BN¹¹⁺ at a bond length of 0.15: finding a lower bound with a short, complete proof

An electron moves around two fixed nuclei on the z axis: A, of charge 7, at z = −0.075, and B, of charge 5, at z = 0.075. Its distances are a from A and b from B. E is the ground-state energy. In atomic units, without the constant Coulomb energy between A and B,
  H = −∇²/2 + V, with V = −7/a − 5/b.
A large variational calculation gives a computed E, which guides the searches but is not used in the proofs. The task is to prove a lower bound without a basis set, and to find an upper bound.

Use the prolate spheroidal coordinates λ = 20(a + b)/3 and μ = 20(a − b)/3, and let p = λ² − μ², so that λ ≥ 1, −1 ≤ μ ≤ 1 and V = 80μ/(3p) − 160λ/p. The lowest state is unique and has no nodes, so it is a function of λ and μ. With Δ = ∇²,
  |∇λ|² = 1600(λ² − 1)/(9p), |∇μ|² = 1600(1 − μ²)/(9p), ∇λ·∇μ = 0, Δλ = 3200λ/(9p), Δμ = −3200μ/(9p).

The local energy of φ = exp(−S) is
  W = Hφ/φ = V + ΔS/2 − |∇S|²/2.
For any state ψ of this form, integration by parts gives ⟨ψ|H − W|ψ⟩ = ∫|∇ψ − ψ∇φ/φ|²/2 ≥ 0, so E ≥ inf W (Barta's inequality). Here S must be finite inside the region. It may have cusps, but no kink across a surface, which would add a delta function to W. To be checked by hand, the proof must be short, so allow at most 15 terms in the numerator of W minus a constant, as one fraction in λ and μ. Limits are for ε → 0⁺. Proved bounds are rounded outwards, the window comes from the printed bounds, and its percentage is rounded up.

A beam search adds simple terms to S one at a time, within that limit, with constants sized from the variational calculation. At each step it keeps up to three forms of S, judged by their gap to the computed E and the length of the numerator, and in all it tries about 25. The steps below retrace the winning form, and show in hindsight that all but the last fall short of the final bound. Each new term is compared with others that are picked afterwards, from those that do clearly worse, or from the best few of those that are too long for the search.

Start with S = αλ + βμ, for which
  W = −800α²(λ² − 1)/(9p) − 800β²(1 − μ²)/(9p) + 160(10α − 9)λ/(9p) + 80(3 − 20β)μ/(9p).
A search over simple configurations finds a few that bound inf W from above.
  At λ = 2, μ = −1 (on the axis, 0.075 from A), W is W₁ = −800α²/9 + 3200α/27 + 1600β/27 − 1040/9.
  At λ = 2, μ = 1 (on the axis, 0.075 from B), W is W₂ = −800α²/9 + 3200α/27 − 1600β/27 − 880/9.
So inf W ≤ W₁/2 + W₂/2 = −800α²/9 + 3200α/27 − 320/3 = −5440/81 − 800(3α − 2)²/81. Whatever the coefficients, that is at most −67.

Some candidates for a term γf, with all the coefficients optimized (computed):
  f | terms in the numerator | best γ | inf W
  ln(2 + λ + μ) | 15 | no gain (meaning under about 1% of what is left to gain)
  ln(3 + μ) | 11 | 1.8 | −58.3
  ln(λ² + μ²) | 19 | no gain
  ln(0.5 + μ²) | 13 | −0.099 | −60.7
  μ³ | 8 | no gain
  μ⁴/λ² | 15 | −0.15 | −65.3
Another candidate within the limit, ln(2 − μ²), does better at this step. But the winning form has f = ln(3 + μ), for which Δf = (1600(μ² − 1)/(3 + μ)² − 3200μ/(3 + μ))/(9p), so that S = αλ + βμ + γ ln(3 + μ) and
  W = −800α²(λ² − 1)/(9p) + 160(10α − 9)λ/(9p) + 80(3 − 20β)μ/(9p) − 1600γμ/(9p(3 + μ)) − 800γ(1 − μ²)/(9p(3 + μ)²) − 800(1 − μ²)(β + γ/(3 + μ))²/(9p).
A search over simple configurations finds a few that bound inf W from above.
  At λ = 2, μ = −0.5 (0.11 from A), W is W₁ = −640α²/9 − 160β²/9 − 128βγ/9 − 128γ²/45 + 2560α/27 + 640β/27 + 896γ/135 − 800/9.
  At λ = 2, μ = 1 (on the axis, 0.075 from B), W is W₂ = −800α²/9 + 3200α/27 − 1600β/27 − 400γ/27 − 880/9.
So inf W ≤ 25W₁/33 + 8W₂/33 = −22400α²/297 − 4000β²/297 − 3200βγ/297 − 640γ²/297 + 89600α/891 + 3200β/891 + 1280γ/891 − 27040/297 = −4640/81 − 22400(3α − 2)²/2673 − 160(15β + 6γ − 2)²/2673. Whatever the coefficients, that is at most −57.2.

Some candidates for a term δf, with all the coefficients optimized (computed):
  f | terms in the numerator | best δ | inf W
  ln(0.5 + μ²) | 23 | −0.031 | −57.3
  ln(λ² + μ²) | 35 | −0.032 | −57.4
  λμ | 14 | no gain
  μ³ | 15 | −0.030 | −56.3
The winning form has f = μ³, for which Δf = 3200(μ − 2μ³)/(3p), so that S = αλ + βμ + γ ln(3 + μ) + δμ³.
The optimum has α ≈ 0.741, β ≈ −0.433, γ ≈ 1.80 and δ ≈ −0.0302. To leave room to round the coefficients, aim for E ≥ −56.5.

Round the coefficients to fractions one at a time, optimizing the rest again. Repeat with larger denominators, and keep the shortest proof found. With S = 0.75λ − 0.43μ + 1.8 ln(3 + μ) − 0.03μ³,
  p(V + 56.5) = 113λ²/2 − 160λ + 80μ/3 − 113μ²/2
  pΔS/2 = 400λ/3 + 544μ/9 + 32μ³ − 320μ/(3 + μ) − 160/(3 + μ)² + 160μ²/(3 + μ)²
  p|∇S|²/2 = 50(λ² − 1) + 800(1 − μ²)(−0.43 − 0.09μ² + 1.8/(3 + μ))²/9
The variables separate, as p(W + 56.5) = F + G with
  F = 50 − 80λ/3 + 13λ²/2
  G = 784μ/9 − 113μ²/2 + 32μ³ − 320μ/(3 + μ) − 160/(3 + μ)² + 160μ²/(3 + μ)² − 800(1 − μ²)(−0.43 − 0.09μ² + 1.8/(3 + μ))²/9
Numerically, F is lowest near λ = 2.05, at 22.65, and G near μ = 0.59, at −22.48. As p > 0, it is enough to prove F ≥ 22.6 and G ≥ −22.6.
Clearing the denominators of F,
  N = 30(F − 22.6) = 822 − 800λ + 195λ²
Put λ = 1 + w, with w ≥ 0. Then
  N = 217 − 410w + 195w²
    Its terms come closest to cancelling near w = 1.1, so try simple squares, including some that are small there, and choose among them by linear programming:
    = 4(14 − 13w)²/5 + 119(1 − w)²/2 + 7/10 + w/5 + 3w²/10
Clearing the denominators of G,
  M = 450(22.6 + G)(3 + μ)² = 9126 − 636μ − 41431μ² − 6910μ³ + 51343μ⁴ + 18072μ⁵ + 5688μ⁶ + 1944μ⁷ + 324μ⁸
Put μ = 2v − 1, with 0 ≤ v ≤ 1. Then
  M = 12580 − 153256v + 640820v² − 763408v³ + 15088v⁴ + 211968v⁵ + 73728v⁶ − 82944v⁷ + 82944v⁸
    Its terms come closest to cancelling near v = 0.8, so try simple squares, including some that are small there, and choose among them by linear programming:
    = 767(4 − 25v + 25v²)² + v³(10965 + 3317v³)(4 − 5v)² + v²(5 − 8v²)²(643 + 1554v)/2 + 308 + 144v + 15v²/2 + 477v³ + 33v⁴ + 3v⁵ + 80v⁶ + 8v⁷ + 19v⁸
In the final forms, every term is a product of squares and of factors that are nonnegative in the allowed ranges, so W ≥ −56.5 everywhere, and E ≥ −56.5.

For an upper bound, try ψ = P exp(−S), with S = αλ and P a polynomial. With the parameters optimized (computed), a constant polynomial gives −53.87.
For one more term in it, 10 candidates are tried. The best, and a few of those that do clearly worse, would give:
  λ: −53.88
  λμ²: −54.00
  μ: −54.36
Keep μ.
The other nine are tried for the next term, and are listed in the same way:
  μ²: −54.56
  λ²μ²: −54.41
  λμ²: −54.51
  λμ: −54.36
Keep μ².

Take S = 11λ/15 and P = 16 − 3μ + 2μ². By the variational principle E ≤ ⟨WP² + |∇P|²/2⟩/⟨P²⟩, where ⟨X⟩ is the mean of X with weight exp(−2S). Here
  W = V + ΔS/2 − |∇S|²/2 = 16(242 − 150λ + 135μ − 242λ²)/(81p)
  P² = 256 − 96μ + 73μ² − 12μ³ + 4μ⁴
  |∇P|²/2 = 800(9 − 24μ + 7μ² + 24μ³ − 16μ⁴)/(9p)
The volume element is proportional to λ² − μ², with μ from −1 to 1 and λ from 1 to ∞. Every integrand is then a polynomial times exp(−kλ), and the integrals Aₙ of λⁿ exp(−kλ) obey Aₙ = A₀ + nAₙ₋₁/k.
With the exact means, ⟨P²⟩ ≈ 278.838 and ⟨WP² + |∇P|²/2⟩ ≈ −15210.6, which proves E ≤ −54.54.

Together, −56.5 ≤ E ≤ −54.54, a window of 1.96. The continuum starts at 0, so the state is bound, and the window is at most 3.6% of its binding energy.